A sum of squares for a p-wave superconductor on an infinite chain of corner-sharing squares

The c are fermion operators, and n = c†c. The number of particles is free. H is the sum of h over all shifts of the site numbers by multiples of 3. Enclose the ground-state energy per cell, e₀, for
  h = −2n₁ − 2n₂ − 2n₃ + (c₂c₁ + c₃c₁ + c₄c₂ + c₄c₃ − c†₁c₂ − c†₁c₃ − 3c†₂c₄ − 3c†₃c₄ + h.c.)

Bounds are rounded outwards (lower ones down, upper ones up). Percentages come from the rounded numbers as printed.

The aim is to write the energy as a constant plus squares A†A, whose means cannot be negative. H is unchanged by complex conjugation and shifts. Average the ground state over the group that these generate, and write ≃ between operators that then have equal means. Then h ≃ −2n₁ − 2n₂ − 2n₃ + 2c₂c₁ + 2c₃c₁ + 2c₄c₂ + 2c₄c₃ − 2c†₁c₂ − 2c†₁c₃ − 6c†₂c₄ − 6c†₃c₄. Take
  A₁ = c†₂ − c†₃
    A₁†A₁ = 2 − n₂ − n₃ + (c†₂c₃ + h.c.) ≃ 2 − n₂ − n₃ + 2c†₂c₃
  A₂ = 5c₂ + 5c₃ − 8c₄ + 6c₅ + 6c₆ − 5c†₂ − 5c†₃ − 12c†₄ − 6c†₅ − 6c†₆
    A₂†A₂ = 266 − 80n₄ − (100c₄c₂ + 100c₄c₃ − 120c₅c₄ − 120c₆c₄ + 100c†₂c₄ + 100c†₃c₄ + 120c†₄c₅ + 120c†₄c₆ + h.c.) ≃ 266 − 80n₁ + 240c₂c₁ + 240c₃c₁ − 200c₄c₂ − 200c₄c₃ − 240c†₁c₂ − 240c†₁c₃ − 200c†₂c₄ − 200c†₃c₄
  A₃ = 2c₂ + 2c₃ − 3c₄ + 4c†₂ + 4c†₃ + 5c†₄
    A₃†A₃ = 57 − 12n₂ − 12n₃ − 16n₄ + (22c₄c₂ + 22c₄c₃ − 12c†₂c₃ − 26c†₂c₄ − 26c†₃c₄ + h.c.) ≃ 57 − 16n₁ − 12n₂ − 12n₃ + 44c₄c₂ + 44c₄c₃ − 24c†₂c₃ − 52c†₂c₄ − 52c†₃c₄
Let W = 120A₁†A₁ + A₂†A₂ + 10A₃†A₃, and compare it with the energy term by term:
operator | coefficient in W | in 120h
c†₁c₂ | −240 | −240
c†₁c₃ | −240 | −240
c†₂c₄ | −200 + 10·(−52) = −720 | −720
c†₃c₄ | −200 + 10·(−52) = −720 | −720
c₂c₁ | 240 | 240
c₃c₁ | 240 | 240
c₄c₂ | −200 + 10·44 = 240 | 240
c₄c₃ | −200 + 10·44 = 240 | 240
n₁ | −80 + 10·(−16) = −240 | −240
n₂ | 120·(−1) + 10·(−12) = −240 | −240
n₃ | 120·(−1) + 10·(−12) = −240 | −240
c†₂c₃ | 120·2 + 10·(−24) = 0 | 0
1 | 120·2 + 266 + 10·57 = 1076 | 0
So 120h ≃ W − 1076. As ⟨W⟩ ≥ 0, e₀ ≥ −269/30 ≥ −8.9667.

For an upper bound, take the state (unnormalized; a ket lists its sites' occupations, and its own creation operators stand in the order of those sites), repeated every three sites:
  3|110⟩ + 2|101⟩ − 2|011⟩ on sites 2, 3 and 4, with ⟨c†₂c₄⟩ = ⟨c†₃c₄⟩ = 6/17, ⟨c₄c₂⟩ = ⟨c₄c₃⟩ = 0, ⟨n₄⟩ = 8/17, ⟨n₂⟩ = ⟨n₃⟩ = 13/17
The blocks are created one after another. Between two of them, hopping and pairing have mean 0, and densities are independent. This gives −12·(6/17) = −72/17 from the hopping, 0 from the pairing and −2·(8/17) − 4·(13/17) = −4 from the site terms. So ⟨h⟩ = −140/17 ≤ −8.2352.

Hence −8.9667 ≤ e₀ ≤ −8.2352, a gap of 17% of the energy that the trial state gains by hopping and pairing (4.235). A ring of 12 sites gives −8.730 (uncertified).